A spin-8 Bose gas with collision energies 2, 3, 2, 0, 2, 6, 0, 5, 1: bounds for all particle numbers

N bosons of spin f = 8 share one spatial mode, so each has 17 states. With n_F the number of pairs of total spin F = 0, 2, 4, 6, 8, 10, 12, 14, 16,
H = 2 n₀ + 3 n₂ + 2 n₄ + 2 n₈ + 6 n₁₀ + 5 n₁₄ + n₁₆.
Bound the ground-state energy E_N for every N, and the energy per pair e = lim 2E_N/N².

Bounds are rounded outwards (lower ones down, upper ones up), and the certificate's constant and x_F terms down. Gaps and percentages come from the printed numbers, and pair fractions are rounded to sum to 1.

The energy per pair is linear in the fractions x_F of pairs with each F, and any condensate bounds it from above. In one Zeeman state the x_F are squared Clebsch–Gordan coefficients, and the energies are about 1 for |8⟩, 2.935 for |7⟩, 1.655 for |6⟩, 2.983 for |5⟩, 2.491 for |4⟩, 2.010 for |3⟩, 2.134 for |2⟩, 2.258 for |1⟩ and 2.223 for |0⟩. The lowest has x = (0, 0, 0, 0, 0, 0, 0, 0, 1). Among all superpositions of two Zeeman states, the following have the two lowest interior minima. The state √p |4⟩ + √(1 − p) |2⟩ has at most 2.4915 p² + 2.1342 (1 − p)² + 2.3250 p(1 − p), which is at most 1.724 at p = 0.422. The state √p |7⟩ + √(1 − p) |5⟩ has at most (91/31) p² + 2.9826 (1 − p)² + (8354/8091) p(1 − p), which is at most 1.738 at p = 0.505. A search over all 17 amplitudes finds nothing below the best of these, so e ≤ 1.000, with x ≈ (0, 0, 0, 0, 0, 0, 0, 0, 1.000).

For k = 1, …, 16, the rank-k multipole's square, N + 2 Σ R_k(F) n_F with the 6j symbol R_k(F) = 17{8 8 F; 8 8 k}, isn't negative. So G_k = Σ R_k(F) x_F ≥ −1/(N − 1), which tends to 0. Minimizing over the x_F under such conditions bounds e from below. Start from e ≥ 0 at x₆ = 1, and each time impose the violated one that gains most. Only the closest runners-up are named, and bounds come from the unrounded minima.
1. G₇ = (−511290 x₀ − 27807 x₂ + 214705 x₄ − 106035 x₆ − 79875 x₈ + 162565 x₁₀ − 159159 x₁₂ + 200265 x₁₄ + 16900 x₁₆)/511290 is −0.207 there. Imposing G₇ ≥ 0 gives e ≥ 0.661, at x₄ ≈ 0.331 and x₆ ≈ 0.669. In its place, G₆ (which was −0.10) would give 0.189, G₁ (which was −0.71) would give no gain and G₄ (which was −0.42) would give no gain.
2. G₁₃ ≈ −x₀ + 0.3969 x₂ − 0.095 x₄ − 0.202 x₆ + 0.354 x₈ + 0.202 x₁₀ + 0.0282 x₁₂ + 0.001 x₁₄ + 5×10⁻⁶ x₁₆ is −0.167 there. Imposing G₁₃ ≥ 0 gives e ≥ 0.898, at x₄ ≈ 0.043, x₁₂ ≈ 0.144 and x₁₆ ≈ 0.813. In its place, G₆ (which was −0.21) would give 0.821, G₄ (which was −0.29) would give 0.776 and G₁ (which was −0.76) would give 0.768.
3. G₁₄ ≈ x₀ − 0.182 x₂ − 0.2851 x₄ + 0.3483 x₆ + 0.2886 x₈ + 0.0667 x₁₀ + 0.0055 x₁₂ + 0.0001 x₁₄ + 5×10⁻⁷ x₁₆ is −0.011 there. Imposing G₁₄ ≥ 0 gives e ≥ 0.899, at x₄ ≈ 0.012, x₆ ≈ 0.009, x₁₂ ≈ 0.104 and x₁₆ ≈ 0.875. In its place, G₈ (which was −0.0034) would give 0.899.
All 16 now hold. As Σ x_F = 1,
2 x₀ + 3 x₂ + 2 x₄ + 2 x₈ + 6 x₁₀ + 5 x₁₄ + x₁₆ ≥ 0.8989 + 3.03 G₇ + 1.51 G₁₃ + 0.0991 G₁₄ + 5.542 x₀ + 1.6845 x₂ + 1.0113 x₈ + 3.826 x₁₀ + 2.9127 x₁₄,
so for every N, 0.8989 N(N − 1) − 4.6391 N ≤ 2E_N ≤ N(N − 1). This certificate is rounded. The unrounded one, which isn't printed, proves the stronger 0.899.

Unrounded, the best condensate has, for k ≤ 8, G₁ ≈ 0.89, G₂ ≈ 0.70, G₃ ≈ 0.49, G₄ ≈ 0.30, G₅ ≈ 0.17, G₆ ≈ 0.079, G₇ ≈ 0.033, G₈ ≈ 0.012. Its excess of 0.1011 over 0.8989 comes from the certificate's terms (multiplier times value in the unrounded state), led by 3.03·0.0331 for G₇ (99%). The other 1% is rounding.

Any q of the bosons have at least the q-particle ground energy, so that energy per pair also bounds e. It can be taken for the plain H, or after subtracting the best multiples of the G_k.
q | levels | e ≥, plain | e ≥, with G_k | gap | time
2 | 9 | 0.000 | 0.899 | 7.0% | 3 ms
3 | 41 | 0.345 | 0.932 | 4.7% | 0.3 s
4 | 177 | 0.735 | 0.967 | 2.3% | 0.8 s
Gaps are shares of 373/153 − 1.000, the gain over the mean pair energy. So 0.967 ≤ e ≤ 1.000, with the lower bound from the row q = 4, whose own certificate isn't printed.

At finite N, the bounds on E_N are:
N | ≥ (same certificate) | ≥ (linear program at this N) | ≤ (diagonalization) | ≤ (condensate)
4 | −3.9 | 0.0 | 4.5 | 6.0
5 | −2.7 | 0.3 | 9.7 | 10.0
6 | −0.5 | 2.4 | 15.0 | 15.0
8 | 6.6 | 8.6 | 28.0 | 28.0